A one-dimensional complex A₄B with contact forces

The real line holds four bosons A of mass 1 and charge −1 and one particle B of mass 5 and charge 4. H = Σpᵢ²/2mᵢ + Σgᵢⱼδ(xᵢ − xⱼ) over ten pairs (ħ = 1), with the charges' products g(AA) = 1 and g(AB) = −4. Is A₄B stable, and where is the bottom E of its spectrum?

Decimal bounds, including those on the margin of stability, are rounded outwards (lower ones down, upper ones up). Percentages come from the printed bounds.

A pair of reduced mass μ has the cusp exp(−κ|x|), with κ = −μg: κ(AA) = −1 × 1/2 = −1/2 and κ(AB) = 4 × 5/6 = 10/3. So AB is bound at −½ × 10/3 × 4 = −20/3.

Hall–Post: the internal kinetic energy is the sum of the pairs' relative ones with weights (mᵢ + mⱼ)/9, and each weight divides that pair's energy. Dropping the AA repulsion leaves E ≥ −4 × (20/3)/(2/3) = −40.

Barta: E is at least the least Hψ/ψ of any positive ψ. The product ψ of the ten cusps cancels every δ, and decays in each gap at the rate a = Σκ of the pairs spanning it. With vᵢ = −∂ᵢ ln ψ/mᵢ, the three orderings up to reflection have
ordering | a | v | Hψ/ψ = −Σ½mv² | probability
AAAAB | 11/6, 14/3, 17/2, 40/3 | −11/6, −17/6, −23/6, −29/6, 8/3 | −121/72 − 289/72 − 529/72 − 841/72 − 160/9 = −85/2 | 77/1147
AAABA | 11/6, 14/3, 17/2, 11/6 | −11/6, −17/6, −23/6, 4/3, 11/6 | −121/72 − 289/72 − 529/72 − 40/9 − 121/72 = −115/6 | 560/1147
AABAA | 11/6, 14/3, 14/3, 11/6 | −11/6, −17/6, 0, 17/6, 11/6 | −121/72 − 289/72 − 289/72 − 121/72 = −205/18 | 510/1147
The least value, in AAAAB, proves E ≥ −85/2 = −42.5000. The probabilities go as 1/Πa, halved for AABAA with no separate mirror image, and averaging gives E ≤ −3835/222 ≤ −17.2747.

The v need not be a gradient. Squaring ∂ᵢ + mᵢvᵢ proves E ≥ −max Σ½mv² whenever the separation speeds of two neighbours, before and after their exchange, add up to at least −2g: −2 for AA and 8 for AB. The optimum rounds to this, with v reversed and negated in mirror images.
ordering | v | Σ½mv²
AAAAB | −0.64, −1.64, −2.64, −3.64, 1.72 | 19.0552
AAABA | −1.59, −2.59, −3.59, 0.86, 3.5 | 19.03615
AABAA | −2.55, −3.55, 0, 3.55, 2.55 | 19.105
In AAABA, for instance, AA has 2 × (−1) = −2, AB has 4.45 + 3.55 = 8 with AABAA and BA has 2.64 + 5.36 = 8 with AAAAB. Hence E ≥ −19.105.

For an upper bound, let the rate in a gap depend freely on the two groups that it separates: a = 2.4 for A–A₃B, 11.6 for B–A₄, 5.3 for A₂–A₂B and 8.4 for AB–A₃.
ordering | probability, rounded to sum to 1 | v | Σ½mv² | contacts Σga
AAAAB | 0.1035 | −2.4, −2.9, −3.1, −3.2, 2.32 | 30.47 | 2.4 + 5.3 + 8.4 − 46.4 = −30.3
AAABA | 0.5002 | −2.4, −2.9, −3.1, 1.2, 2.4 | 18.37 | 2.4 + 5.3 − 33.6 − 9.6 = −35.5
AABAA | 0.3963 | −2.4, −2.9, 0, 2.9, 2.4 | 14.17 | 2.4 − 21.2 − 21.2 + 2.4 = −37.6
The unrounded entries give E ≤ −17.8372, and sums of 3, 8 and 24 such functions, with identical particles told apart and then symmetrized, give −18.1003, −18.2001 and −18.2392 (16 s).

Against E ≤ −18.2392, relative gaps are 119% for Hall–Post, 133% for Barta and 4.5% for the unrounded v, whose bound is −19.0614 (10 ms). Dropping the AA repulsion lowers that to −27.163. Uncertified, the optimum's multipliers (and the trial state) give probability 0.489 (0.500) to AAABA, 0.312 (0.367) to AABAA and 0.199 (0.133) to AAAAB, while ⟨δ⟩ is 1.00 (1.16) for AA and 2.76 (2.71) for AB.

The same bound on the fragments gives thresholds of at least −16.0000 for A + A₃B, at least −11.9371 for A₂ + A₂B, −20/3 for AB + A₃ and 0 for B + A₄. So A₄B is stable, by at least 2.2392, or about 12% of |E|.